Bounds on ground-state correlations in the Kondo–Heisenberg model on the two-leg ladder at n = 1

Spin-½ electrons move on an infinite one-dimensional lattice with sites A and B in each cell. Each site i also has a localized spin ½, labelled i′. Each cell's bonds, with the far end's cell offset in brackets, are of two types:
  α (legs): A–A(1), B–B(1), with t = 1, J′ = 0.2
  β (rungs): A–B, with t = 0.7, J′ = 0.1
Each site has three bonds.

  H = Σ_bonds [−t T_ij + J′ S_i′·S_j′] + Σ_sites J_K S_i·S_i′,

with T_ij = Σ_σ (c†_iσ c_jσ + h.c.), q_i = n_i − 1 and S_i the spin at i. Here J_K = 4. There is n = 1 electron per site, and e is the ground-state energy per site. What can be proved about ⟨S(A0)·S(A0′)⟩ and ⟨T(A0,A1)⟩ and about other local means, in any ground state averaged over the translations and point symmetries of H? Sites are named by position, so B1 is site B of cell 1.

Bounds and proved ranges are rounded outwards (lower ends down, upper ends up). Percentages and ratios come from the printed numbers.

Averaging also over spin rotations and the particle–hole symmetry changes none of the means bounded here. The state's expectation values (moments) have the given density, and obey four more kinds of constraint. Minimizing and maximizing a mean over all symmetric moments that do so is a semidefinite program, whose dual certifies the range.

Positivity: ⟨O†O⟩ ≥ 0 for every O on one bond, and for all linear combinations of the following. Operators are taken from windows: those of radius 0 to 3, counted in bonds, around the sites A0 B0 hold 2, 6, 10 and 14 sites. The largest supplies c_i; {b_i, S_i′ c_i}. That of radius 1 supplies S_i; {n_i, n_i², S_i S_i′}; c_i c_i; c†_i c_j; c_i c_j; q_i c_j; S_i c_j; c†_i c_j c_j; S_i S_j; q_i c_l. Here a pair i, j is a bond; l is two bonds from i; b_iσ = (2n_i,−σ − 1)c_iσ. Adjoints and all spin components are included, and an index may be primed. These involve 769 moments and give e ≥ −3.2358.

Energy: a ground state lies below every trial state. Uncorrelated sites, filled at random so as to minimize just the on-site terms, have energy −3. A Fermi sea among frozen local spins (hardly any net spin) gives e ≤ −1.8229. Matrix-product states of bond dimension 16, 40 and 100 give e ≤ −3.2055, −3.2210 and −3.2224. So the moments' energy is held below −3.2224.

Stationarity: ⟨[H, O]⟩ = 0 for every number-conserving O. A search among O of low degree gave ten independent equations with no new moments, raising the bound to −3.2347.

Stability: the state is a ground state of H − μN for some chemical potential μ, so ⟨O†[H − μN, O]⟩ ≥ 0. This is imposed for linear combinations of one-site operators from the window of radius 1. Particle–hole symmetry allows μ = 0, so they may add or remove particles. Stability raises the bound on e to −3.2346. For Hermitian O it is the sum rule ⟨[O, [H, O]]⟩ ≥ 0:
  O = q(A0) gives 0.7⟨T(A0,B0)⟩ + 2⟨T(A0,A1)⟩ ≥ 0;
  O = Sᶻ(A0) gives −(8/3)⟨S(A0)·S(A0′)⟩ + 0.175⟨T(A0,B0)⟩ + 0.5⟨T(A0,A1)⟩ ≥ 0.

The table has the proved ranges as constraints are added, and then as some are weakened again.
constraints | ⟨S(A0)·S(A0′)⟩ | ⟨T(A0,A1)⟩ | seconds
single bonds and energy | −0.7441 to −0.0994 | 0.170 to 1.958 | 0.1
positivity and energy | −0.7103 to −0.6463 | 0.288 to 0.505 | 3
+ stationarity | −0.6956 to −0.6684 | 0.343 to 0.426 | 3
+ stability | −0.6956 to −0.6703 | 0.343 to 0.422 | 5
all four, with the mean-field ceiling −1.8229 | −0.6999 to −0.4488 | 0.291 to 0.759 | 5
no energy ceiling | −0.6999 to −0.4488 | 0.291 to 0.759 | 4
no energy ceiling and no stability | −0.7010 to 0.2500 | −1.264 to 1.235 | 3
For ⟨S(A0)·S(A0′)⟩, stationarity narrows the range by 58%, and stability then narrows it by 7.0%. With no ceiling it is 9.9 times as wide, and there stability cuts 74% of the range. For ⟨T(A0,A1)⟩, stationarity narrows the range by 62%, and stability then narrows it by 4.8%. With no ceiling it is 5.9 times as wide, and there stability cuts 81% of the range.

With all constraints, and P_ij = c†_i↑ c†_i↓ c_j↓ c_j↑ + h.c., the proved ranges are these, beside uncertified values.
mean | bonds apart | proved range | best trial state | mean field
⟨q(A0)²⟩ | 0 | 0.065 to 0.086 | 0.070 | 0.295
⟨T(A0,A1)⟩ | 1 | 0.343 to 0.422 | 0.363 | 0.953
⟨T(A0,B0)⟩ | 1 | 0.195 to 0.300 | 0.231 | 0.477
⟨S(A0)·S(A0′)⟩ | 0 | −0.6956 to −0.6703 | −0.6912 | −0.1601
⟨S(A0′)·S(A1′)⟩ | 1 | −0.110 to −0.035 | −0.063 | −0.250
⟨S(A0′)·S(B0′)⟩ | 1 | −0.095 to 0.020 | −0.029 | −0.250
⟨S(A0)·S(A1)⟩ | 1 | −0.062 to −0.023 | −0.038 | −0.188
⟨S(A0)·S(B0)⟩ | 1 | −0.045 to 0.008 | −0.017 | −0.124
⟨S(A0′)·S(B1′)⟩ | 2 | −0.080 to 0.094 | 0.005 | 0.250
⟨S(A0)·S(A2)⟩ | 2 | −0.096 to 0.103 | 0.003 | 0.104
⟨S(A0′)·S(A2′)⟩ | 2 | −0.127 to 0.142 | 0.005 | 0.250
⟨S(A0)·S(B1)⟩ | 2 | −0.063 to 0.070 | 0.003 | 0.104
⟨q(A0) q(B0)⟩ | 1 | −0.025 to 0.001 | −0.012 | −0.028
⟨q(A0) q(A1)⟩ | 1 | −0.046 to −0.015 | −0.027 | −0.114
⟨q(A0) q(A2)⟩ | 2 | −0.033 to 0.033 | −0.001 | −0.004
⟨P(A0,B0)⟩ | 1 | −0.005 to 0.031 | 0.012 | 0.028

The sign of the spin correlation is antiferromagnetic for ⟨S(A0)·S(A0′)⟩, ⟨S(A0′)·S(A1′)⟩ and ⟨S(A0)·S(A1)⟩, and left open for ⟨S(A0′)·S(B0′)⟩, ⟨S(A0)·S(B0)⟩, ⟨S(A0′)·S(B1′)⟩, ⟨S(A0)·S(A2)⟩, ⟨S(A0′)·S(A2′)⟩ and ⟨S(A0)·S(B1)⟩. The ranges prove, for instance, ⟨T(A0,A1)⟩ > ⟨T(A0,B0)⟩. They exclude the mean-field value of 14 of these means. The energy itself is known to 5.5% of the 0.2224 gained over the uncorrelated sites: −3.2346 ≤ e ≤ −3.2224.